Two equal rooms joined by two doors

The hard box 0 < x < 8, 0 < y < 4 has a thin hard wall at x = 4, open for 0 < y < 1 and 2 < y < 3. Bound the lowest levels of the continuum −∇².

Bounds, including those on the lowest level's shift, are rounded outwards (lower ones down, upper ones up). Gaps and the shift come from the printed numbers.

Without the wall, the first levels are 5π²/64 = 0.7711 and π²/8 = 1.233701. With the doors shut, the first is π²/8 = 1.233701. At energy E, the mode sin qy with q = mπ/4 has κ = √(q² − E), and with unit value at the wall and zero at both ends, its slope drops there by D = 2κ coth 4κ.

Weinstein's method lowers the levels by relaxing ψ = 0 on the wall to the single condition ∫gψ dy = 0. Take g = 7 on (1, 1.25), 5 on (1.25, 1.75), 12 on (1.75, 2), 10 on (3, 3.25) and 2 on (3.25, 4), so that G = ∫g sin qy dy = [7 cos(q) − 2 cos(5q/4) + 7 cos(7q/4) − 12 cos(2q) + 10 cos(3q) − 8 cos(13q/4) − 2 cos(4q)]/q. At E = 1.15:

m | κ | D | G | G²/D ≤
1 | 0.73017i | −6.503 | 8.639 | −11.47
2 | 1.148 | 2.296 | 0.787 | 0.27
3 | 2.098 | 4.196 | 0.269 | 0.02
4 | 2.953 | 5.906 | −6.041 | 6.18
5 | 3.7777 | 7.555 | 0.434 | 0.03
6 | 4.5887 | 9.177 | 2.730 | 0.82
7 | 5.392 | 10.78 | −2.382 | 0.53
8 | 6.191 | 12.38 | 0.477 | 0.02
9 | 6.987 | 13.97 | 1.818 | 0.24
10 | 7.780 | 15.56 | 0.909 | 0.06

The later terms add at most 1.82, for a total of at most −1.48. A negative total means that the constraint removes the one level below E, so λ₁ ≥ 1.15. From above, let ψ solve −∇²ψ = Eψ in each room. Across the doors it is piecewise linear, with 0 at the ends and 1 at 0.5 and 3 at 2.5. Its transform is F = [4 sin(q/2) − 2 sin(q) − 6 sin(2q) + 12 sin(5q/2) − 6 sin(3q)]/q². At E = 1.19:

m | κ | D | F | F²D ≤
1 | 0.757067i | −13.304 | 1.5570 | −32.25
2 | 1.130 | 2.261 | −0.671 | 1.02
3 | 2.0885 | 4.177 | −0.100 | 0.05
4 | 2.946 | 5.892 | 1.621 | 15.49
5 | 3.7724 | 7.545 | −0.080 | 0.05
6 | 4.5844 | 9.169 | −0.435 | 1.74
7 | 5.388 | 10.78 | 0.803 | 6.96
9 | 6.984 | 13.97 | −0.486 | 3.30
10 | 7.778 | 15.56 | 0.157 | 0.39
11 | 8.570 | 17.14 | 0.017 | 0.01

The modes that the table skips have F = 0. The later terms add at most 1.44, for a total of at most −1.8. This has the sign of ∫|∇ψ|² − Eψ², so λ₁ ≤ 1.19. With several functions of each kind the sums become matrices, whose negative eigenvalues count the levels. The first row below starts afresh, with a constant g on each piece of wall and a single hat function in each door, and later rows subdivide these, most finely near the wall's tips. Levels that the first row already fixes to within 0.05% are left out.

functions g, ψ | λ₁ | λ₃ | λ₄ | λ₁'s gap/shift | time
2, 2 | 1.139 to 1.188 | 2.63 to 2.88 | 2.985 to 3.047 | 75% | 0.1 s
7, 5 | 1.160 to 1.177 | 2.762 to 2.832 | 3.018 to 3.034 | 26% | 0.1 s
14, 12 | 1.1659 to 1.1701 | 2.787 to 2.805 | 3.023 to 3.028 | 6.4% | 0.2 s
31, 29 | 1.16776 to 1.16808 | 2.795 to 2.797 | 3.025 to 3.026 | 0.49% | 0.3 s

The shift of λ₁ from the shut room is 0.06562 to 0.06595, and the table divides by the first. This shift is also the splitting from the lowest odd state, since that ignores the doors.